Consistent marginals for the spin-1 Heisenberg chain with single-ion anisotropy and a field along x

Each site n ∈ ℤ has a spin Sₙ of length 1 (ħ = 1), and

H = Σₙ [Sₙ·Sₙ₊₁ + 0.25 (Sᶻₙ)² − 1.5 Sˣₙ].

Bound the ground-state energy per site, e, by requiring a cluster's density matrix to look translation invariant.

Gaps and percentages come from the printed, rounded numbers, unless stated otherwise.

On S₁S₂S₃, sharing each term equally among its copies gives

K = (1/2) (S₁·S₂ + S₂·S₃) + (1/12) [(Sᶻ₁)² + (Sᶻ₂)² + (Sᶻ₃)²] − (1/2) (Sˣ₁ + Sˣ₂ + Sˣ₃),

whose translates add up to H. The lowest of the 27 levels of K is −1.8492. So e ≥ −1.850 (bounds are verified and rounded outwards). Averaged over translations, the true state has the same reduced density matrix (marginal) on S₁S₂ and S₂S₃, and minimizing ⟨K⟩ under that condition raises the bound to −1.518. To see what matters, each row below requires one more operator to have the same mean on all its copies in the cluster. Each was picked for its gain and simplicity, from up to 13 tried at that step.

operator | copies' means in the previous optimal density matrix | e ≥ | part of the full gain so far | lost if only this row is dropped (from unrounded values)
Sˣₙ | 0.77, −0.54, 0.77 | −1.554 | 89% | 0.5%
(Sᶻₙ)² | 0.555, 0.622, 0.555 | −1.549 | 91% | 0.4%
(Sˣₙ)² | 0.55, 0.65, 0.55 | −1.530 | 96% | 0.6%
Sˣₙ(Sˣₙ₊₁)² | 0.092, 0.079 | −1.528 | 97% | 1%
(Sˣₙ)²Sˣₙ₊₁ | 0.082, 0.100 | −1.526 | 98% | 1%
(Sᶻₙ)²(Sˣₙ₊₁)² | 0.358, 0.371 | −1.524 | 98% | 0.6%

The multipliers of these conditions add terms that cancel between translates. Rounded, they give the certificate

K′ = 0.5 S₁·S₂ + 0.5 S₂·S₃ + 0.15 (Sᶻ₁)² + 0.1 (Sᶻ₂)² − 0.65 Sˣ₁ − 0.1 Sˣ₂ − 0.75 Sˣ₃ + 0.3 (Sˣ₁)² − 0.35 (Sˣ₂)² + 0.05 (Sˣ₃)² + 0.4 Sˣ₁(Sˣ₂)² − 0.4 Sˣ₂(Sˣ₃)² − 0.45 (Sˣ₁)²Sˣ₂ + 0.45 (Sˣ₂)²Sˣ₃ − 0.25 (Sᶻ₁)²(Sˣ₂)² + 0.25 (Sᶻ₂)²(Sˣ₃)².

The lowest of the 27 levels of K′ is −1.5259. So e ≥ −1.526. The last row's −1.524 uses the multipliers before rounding, and the full −1.518 uses all the conditions, in separate certificates.

Matrix-product states of bond dimension χ give e ≤ −1.329 (χ = 2), −1.383 (χ = 4), −1.398 (χ = 8) and −1.401 (χ = 16 to 32). The best product state found has −1.160, so the correlation energy is about 0.241. The table's three lower bounds impose no condition, equal means for the terms of H, and equal marginals. The gap from the third to −1.401 is given relative to the correlation energy.

cluster | states | no condition | terms of H | marginals | gap | time
S₁S₂ | 9 | −1.840 | −1.840 | −1.840 | 182% | 0.02 s
S₁S₂S₃ | 27 | −1.850 | −1.549 | −1.518 | 49% | 0.03 s
S₁…S₄ | 81 | −1.583 | −1.470 | −1.451 | 21% | 0.2 s

Hence −1.451 ≤ e ≤ −1.401. The lower bound comes from the marginals on S₁…S₄, by a separate certificate that is not printed. On S₁…S₄, operators outside H close 28% of the gap left at −1.470.

uncertified mean | optimum on 3 spins | on 4 | trial state
Sₙ·Sₙ₊₁ | −1.205 | −1.240 | −1.151
(Sᶻₙ)² | 0.653 | 0.668 | 0.582
Sˣₙ | 0.317 | 0.252 | 0.264
(Sˣₙ)² | 0.607 | 0.565 | 0.607
Sˣₙ(Sˣₙ₊₁)² | 0.128 | 0.055 | 0.093
(Sˣₙ)²Sˣₙ₊₁ | 0.128 | 0.055 | 0.093
(Sᶻₙ)²(Sˣₙ₊₁)² | 0.366 | 0.376 | 0.345

The optimum has entropy 0.27 bits on S₁S₂S₃ but 1.49 on S₁S₂, a drop that no translation-invariant state can have. On S₁…S₄ the drop is 1.5 bits.

With coefficient g on O = Sˣₙ, equal marginals within S₁…S₄ and freshly optimized trial states with χ ≤ 16 give:

g | e ≥ | e ≤ | product state | gap | ⟨O⟩ at the optimum | in the trial state
−0.375 | −1.342 | −1.244 | −0.896 | 28% | 0.002 | 0.011
−0.75 | −1.343 | −1.265 | −0.949 | 25% | 0.005 | 0.100
−1.5 | −1.451 | −1.401 | −1.160 | 21% | 0.252 | 0.264
−2.25 | −1.708 | −1.665 | −1.512 | 28% | 0.494 | 0.446
−3 | −2.106 | −2.075 | −2.004 | 44% | 0.664 | 0.647